Consistent marginals for the spin-½ Heisenberg J₁–J₂ chain with off-diagonal exchange

Each site n ∈ ℤ has a spin Sₙ of length ½ (ħ = 1), and

H = Σₙ [Sₙ·Sₙ₊₁ + 0.5 Sₙ·Sₙ₊₂ + 0.25 (SᶻₙSˣₙ₊₁ + SˣₙSᶻₙ₊₁)].

Bound the ground-state energy per site, e, by requiring a cluster's density matrix to look translation invariant.

Gaps and percentages come from the printed, rounded numbers.

On S₁…S₄, sharing each term equally among its copies gives

K = (1/3) (S₁·S₂ + S₂·S₃ + S₃·S₄) + (1/4) (S₁·S₃ + S₂·S₄) + (1/12) (Sᶻ₁Sˣ₂ + Sˣ₁Sᶻ₂ + Sᶻ₂Sˣ₃ + Sˣ₂Sᶻ₃ + Sᶻ₃Sˣ₄ + Sˣ₃Sᶻ₄),

whose translates add up to H. The lowest of the 16 levels of K is −0.519603. So e ≥ −0.5197 (bounds are verified and rounded outwards). Averaged over translations, the true state has the same reduced density matrix (marginal) on S₁S₂S₃ and S₂S₃S₄, and minimizing ⟨K⟩ under that condition raises the bound to −0.3785. To see what matters, each row below requires one more operator to have the same mean on all its copies in the cluster. Each was picked for its gain and simplicity, from up to 13 tried at that step.

operator | copies' means in the previous optimal density matrix | e ≥ | part of the full gain so far
Sₙ·Sₙ₊₁ | −0.68, 0.18, −0.68 | −0.3785 | 100%

The multipliers of these conditions add terms that cancel between translates. Rounded, they give the certificate

K′ = 0.25 S₁·S₂ + 0.5 S₂·S₃ + 0.25 S₃·S₄ + 0.25 S₁·S₃ + 0.25 S₂·S₄ + 0.0625 (Sᶻ₁Sˣ₂ + Sˣ₁Sᶻ₂) + 0.125 (Sᶻ₂Sˣ₃ + Sˣ₂Sᶻ₃) + 0.0625 (Sᶻ₃Sˣ₄ + Sˣ₃Sᶻ₄).

The lowest of the 16 levels of K′ is −0.3785. The lowest is a root of 1024λ³ − 384λ² − 152λ + 53. So e ≥ −0.3785.

On S₁…S₅, equal shares give −0.40812, and equal marginals on S₁…S₄ and S₂…S₅ give −0.37755.

operator | copies' means in the previous optimal density matrix | e ≥ | part of the full gain so far
Sₙ·Sₙ₊₁ | −0.66, −0.23, −0.23, −0.66 | −0.37762 | 99.8%

Rounded, the multipliers of these conditions give

K″ = 0.2 S₁·S₂ + 0.3 S₂·S₃ + 0.3 S₃·S₄ + 0.2 S₄·S₅ + 0.2 S₁·S₃ + 0.1 S₂·S₄ + 0.2 S₃·S₅ + 0.1 (Sᶻ₁Sˣ₂ + Sˣ₁Sᶻ₂) + 0.025 (Sᶻ₂Sˣ₃ + Sˣ₂Sᶻ₃) + 0.025 (Sᶻ₃Sˣ₄ + Sˣ₃Sᶻ₄) + 0.1 (Sᶻ₄Sˣ₅ + Sˣ₄Sᶻ₅).

The lowest of the 32 levels of K″ is −0.37867. So e ≥ −0.37867. The last row's −0.37762 uses the multipliers before rounding, and the full −0.37755 uses all the conditions, in separate certificates.

Matrix-product states of bond dimension χ give e ≤ −0.37615 (χ = 2), −0.37660 (χ = 4), −0.37661 (χ = 8) and −0.37662 (χ = 16 to 32). The best product state found has −0.20353, so the correlation energy is about 0.17309. The table's three lower bounds impose no condition, equal means for the terms of H, and equal marginals. The gap from the third to −0.37662 is given relative to the correlation energy.

cluster | states | no condition | terms of H | marginals | gap | time
S₁S₂S₃ | 8 | −0.3785 | −0.3785 | −0.3785 | 1.1% | 0.4 s
S₁…S₄ | 16 | −0.5197 | −0.3785 | −0.3785 | 1.1% | 0.02 s
S₁…S₅ | 32 | −0.40812 | −0.37756 | −0.37755 | 0.54% | 0.03 s
S₁…S₆ | 64 | −0.457 | −0.37755 | −0.37755 | 0.54% | 0.1 s
S₁…S₇ | 128 | −0.404 | −0.37717 | −0.37716 | 0.31% | 2 s

Hence −0.37716 ≤ e ≤ −0.37662. The lower bound comes from the marginals on S₁…S₇, by a separate certificate that is not printed. On S₁…S₇, operators outside H close 2% of the gap left at −0.37717.

uncertified mean | optimum on 4 spins | on 7 | trial state
Sₙ·Sₙ₊₁ | −0.496 | −0.418 | −0.377
Sₙ·Sₙ₊₂ | 0.250 | 0.090 | 0.008
SᶻₙSˣₙ₊₁ + SˣₙSᶻₙ₊₁ | −0.028 | −0.018 | −0.013

The optimum has entropy under 0.01 bits on S₁…S₄ but 1.00 on S₁S₂S₃, a drop that no translation-invariant state can have. On S₁…S₇ the drop is 0.44 bits.

With coefficient g on O = SᶻₙSˣₙ₊₁ + SˣₙSᶻₙ₊₁, equal marginals within S₁…S₆ and freshly optimized trial states with χ ≤ 16 give:

g | e ≥ | e ≤ | product state | gap | ⟨O⟩ at the optimum | in the trial state
0.125 | −0.37563 | −0.37539 | −0.19542 | 0.13% | −0.010 | −0.006
0.25 | −0.37755 | −0.37662 | −0.20353 | 0.54% | −0.021 | −0.013
0.375 | −0.3809 | −0.3787 | −0.2188 | 1.4% | −0.032 | −0.021
0.5 | −0.3858 | −0.3819 | −0.2500 | 3.0% | −0.046 | −0.031
0.75 | −0.4012 | −0.3931 | −0.3125 | 10% | −0.079 | −0.065